Order of two Bloch levels at Γ in a rhombohedral lattice with space group R3̄c

A particle in the infinite continuum has H = −∇² + V, with

V = −0.8 C₁ + 0.2 C₂
C₁ = cos(2x − y) + cos(x − 2y) + cos(x + y)
C₂ = cos(3x − 2y − z) − cos(3x − y + z) − cos(2x − 3y − z) + cos(2x + y + z) + cos(x − 3y + z) − cos(x + 2y − z)

The coordinates are the phases bᵢ·r of the conventional cell's reciprocal basis, so ∇² = ∂x² + ∂x∂y + ∂y² + 0.75∂z², with energies in units of ħ²b₁²/2m. Reciprocal vectors G = (h, j, l) have integer entries with j + l − h divisible by 3, and |G|² = h² + hj + j² + 0.75l².

At Bloch vector k = (0, 0, 0), sector A is even under (x, y, z) → (−y, −x, z + π), and odd under (−x, −y, −z). Sector B is odd under (−x + y, y, z + π) and (y, x, −z + π). Bound their lowest levels, E_A and E_B, and Δ = E_B − E_A.

Bounds are rounded outwards (lower ones down, upper ones up), and each term in a sum's upper bound is rounded up. Percentages, and bounds on Δ for this V, come from the printed numbers.

Term by term V ≥ −(0.8×3 + 0.2×6) = −3.6, and subdividing the cell proves V ≥ v = −2.41.

Sector A has symmetrized waves of kinetic energy 1.75, 3, 4, …, of which 14 are needed.

function | kinetic energy t | mean square
f₁ = sin(x + z) + sin(y − z) | 1.75 | 1
f₂ = sin(2x − y) + sin(x − 2y) | 3 | 1
f₃ = sin(2x − z) + sin(2y + z) | 4.75 | 1
f₄ = sin(2x + 2z) − sin(2y − 2z) | 7 | 1
f₅ = sin(2x − 2y − 2z) | 7 | 1/2
f₆ = sin(3x − y + z) − sin(x − 3y + z) | 7.75 | 1
f₇ = sin(2x + y + z) + sin(x + 2y − z) | 7.75 | 1
f₈ = sin 3x − sin 3y | 9 | 1
f₉ = sin(3x − 3y) | 9 | 1/2
f₁₀ = sin(3x − y − 2z) + sin(x − 3y − 2z) | 10 | 1
f₁₁ = sin(3x − 2y + 2z) + sin(2x − 3y + 2z) | 10 | 1
f₁₂ = sin(4x − 2y) + sin(2x − 4y) | 12 | 1
f₁₃ = sin(4x − y + 2z) + sin(x − 4y + 2z) | 16 | 1
f₁₄ = sin(3x + y + 2z) − sin(x + 3y − 2z) | 16 | 1

C₁f₁ = −(1/2) f₁ + (1/2) f₃ + (1/2) f₆ + (1/2) f₇
C₂f₁ = (1/2) f₂ − (1/2) f₄ − f₅ − (1/2) f₈ − f₉ + (1/2) f₁₀ + (1/2) f₁₁ + (1/2) f₁₂ − (1/2) f₁₃ + (1/2) f₁₄
Vf₁ = 0.4 f₁ + 0.1 f₂ − 0.4 f₃ − 0.1 f₄ − 0.2 f₅ − 0.4 f₆ − 0.4 f₇ − 0.1 f₈ − 0.2 f₉ + 0.1 f₁₀ + 0.1 f₁₁ + 0.1 f₁₂ − 0.1 f₁₃ + 0.1 f₁₄

So f₁ has energy θ = 1.75 + 0.4 = 2.15, and squared couplings (after normalization) w₂ = 0.1² = 0.01, w₃ = 0.4² = 0.16, w₄ = 0.1² = 0.01, w₅ = 0.2²/2 = 0.02, w₆ = 0.4² = 0.16, w₇ = 0.4² = 0.16, w₈ = 0.1² = 0.01, w₉ = 0.2²/2 = 0.02, w₁₀ = 0.1² = 0.01, w₁₁ = 0.1² = 0.01, w₁₂ = 0.1² = 0.01, w₁₃ = 0.1² = 0.01 and w₁₄ = 0.1² = 0.01. W = V − v is nonnegative with mean 2.81 in f₁, so Cauchy–Schwarz gives W ≥ |Wf₁⟩⟨Wf₁|/⟨f₁, Wf₁⟩ (Aronszajn). This rank-one term lifts the lowest level of −∇² + v from −0.66 to at least E, for any E between that and the next level, 0.59, at which Σ w/(t + v − E) ≤ 2.81²/(E + 0.66) − 2.81. At E = 0.58 the left side is 0.01/0.01 + 0.16/1.76 + 0.03/4.01 + 0.32/4.76 + 0.03/6.01 + 0.02/7.01 + 0.01/9.01 + 0.02/13.01 ≤ 1.000 + 0.091 + 0.008 + 0.068 + 0.005 + 0.003 + 0.002 + 0.002 = 1.179 and the right is at least 3.557, so E_A ≥ 0.58. V averages 0 in f₃, so f₁ + u f₃ has energy (2.15 − 0.8 u + 4.75 u²)/(1 + u²), and u = 0.15 gives E_A ≤ 2.09.

Sector B starts at t = 1.75, 4.75, 6.75, …, of which five are needed.

function | t | mean square
g₁ = cos(x + z) + cos(y − z) + cos(x − y − z) | 1.75 | 3/2
g₂ = cos(2x − z) + cos(2y + z) + cos(2x − 2y + z) | 4.75 | 3/2
g₃ = cos(3x − 2y − z) + cos(3x − y + z) + cos(2x − 3y − z) + cos(2x + y + z) + cos(x − 3y + z) + cos(x + 2y − z) | 7.75 | 3
g₄ = cos(3x − 2y + 2z) − cos(3x − y − 2z) − cos(2x − 3y + 2z) + cos(2x + y − 2z) + cos(x − 3y − 2z) − cos(x + 2y + 2z) | 10 | 3
g₅ = cos(4x − 3y − 2z) − cos(4x − y + 2z) − cos(3x − 4y − 2z) + cos(3x + y + 2z) + cos(x − 4y + 2z) − cos(x + 3y − 2z) | 16 | 3

C₁g₁ = g₁ + g₂ + (1/2) g₃
C₂g₁ = −(1/2) g₄ + (1/2) g₅
Vg₁ = −0.8 g₁ − 0.8 g₂ − 0.4 g₃ − 0.1 g₄ + 0.1 g₅

Here θ = 1.75 − 0.8 = 0.95, and w₂ = 0.8² = 0.64, w₃ = 0.4²×2 = 0.32, w₄ = 0.1²×2 = 0.02 and w₅ = 0.1²×2 = 0.02. Now W has mean 1.61, and E = 0.6 lies between −0.66 and 2.34. The sum is 0.64/1.74 + 0.32/4.74 + 0.02/6.99 + 0.02/12.99 ≤ 0.368 + 0.068 + 0.003 + 0.002 = 0.441, against 1.61²/1.26 − 1.61 ≥ 0.447, so E_B ≥ 0.6. V averages 0 in g₂, so g₁ + u g₂ has energy (0.95 − 1.6 u + 4.75 u²)/(1 + u²), and u = 0.2 gives E_B ≤ 0.79.

So far −1.49 ≤ Δ ≤ 0.21, which leaves the order open. Now let P project on a sector's n functions of least kinetic energy, listed above or not. Ritz's upper bound ignores the rest. Schur's lower bound keeps the couplings to them, but lowers V to −2.41 among them. Aronszajn's lowers W = V + 2.41 ≥ 0 to WP(PWP)⁻¹PW, and also bounds the second level, which Temple's inequality needs.

sector | n | Ritz (upper) | Schur | Aronszajn | Temple | (upper − best lower)/splitting | time
A | 1 | 2.15 | 0.58 | 0.58 | no bound | 123% | 5 ms
A | 4 | 2.13 | 1.75 | 1.79 | −0.81 | 27% | 4 ms
A | 10 | 2.0033 | 1.9943 | 1.9944 | 1.8430 | 0.70% | 6 ms
A | 24 | 1.9983 | 1.9961 | 1.9962 | 1.9457 | 0.16% | 8 ms
A | 54 | 1.996560 | 1.996538 | 1.996539 | 1.995542 | 0.0016% | 13 ms
B | 1 | 0.95 | 0.52 | 0.60 | 0.45 | 27% | 4 ms
B | 3 | 0.789 | 0.686 | 0.698 | 0.663 | 7.1% | 4 ms
B | 7 | 0.7176 | 0.7161 | 0.7161 | 0.7127 | 0.12% | 5 ms
B | 16 | 0.716410 | 0.716332 | 0.716332 | 0.716031 | 0.0061% | 5 ms
B | 37 | 0.71633999 | 0.71633981 | 0.71633981 | 0.71633842 | 1.4×10⁻⁵% | 7 ms

Hence −1.28022019 ≤ Δ ≤ −1.28019901, and B is lower. Among all the levels at this k (uncertified), E_A is shared by bands 6 and 7 and E_B is band 3.

First-order perturbation theory gives Δ = −1.2. Second order gives 2.15 − 0.01/1.25 − 0.16/3 − 0.03/5.25 − 0.32/6 − 0.03/7.25 − 0.02/8.25 − 0.01/10.25 − 0.02/14.25 ≈ 2.0207 for A, which is provably too high, by about 1.9% of |Δ|. For B it gives 0.95 − 0.64/3 − 0.32/6 − 0.02/8.25 − 0.02/14.25 ≈ 0.6795, which is provably too low, by about 2.9% of |Δ|.

By Hellmann–Feynman, ⟨C⟩ is a level's slope in that term's amplitude. The means in the converged states are uncertified, and the last column is proved.

term | mean in f₁ | in state A | in g₁ | in state B | Δ without the term
C₁ | −1/2 | −0.14 | 1 | 1.53 | [0.0188, 0.0189]
C₂ | 0 | −0.23 | 0 | −0.02 | [−1.31, −1.30]

Removing C₁ reverses the order.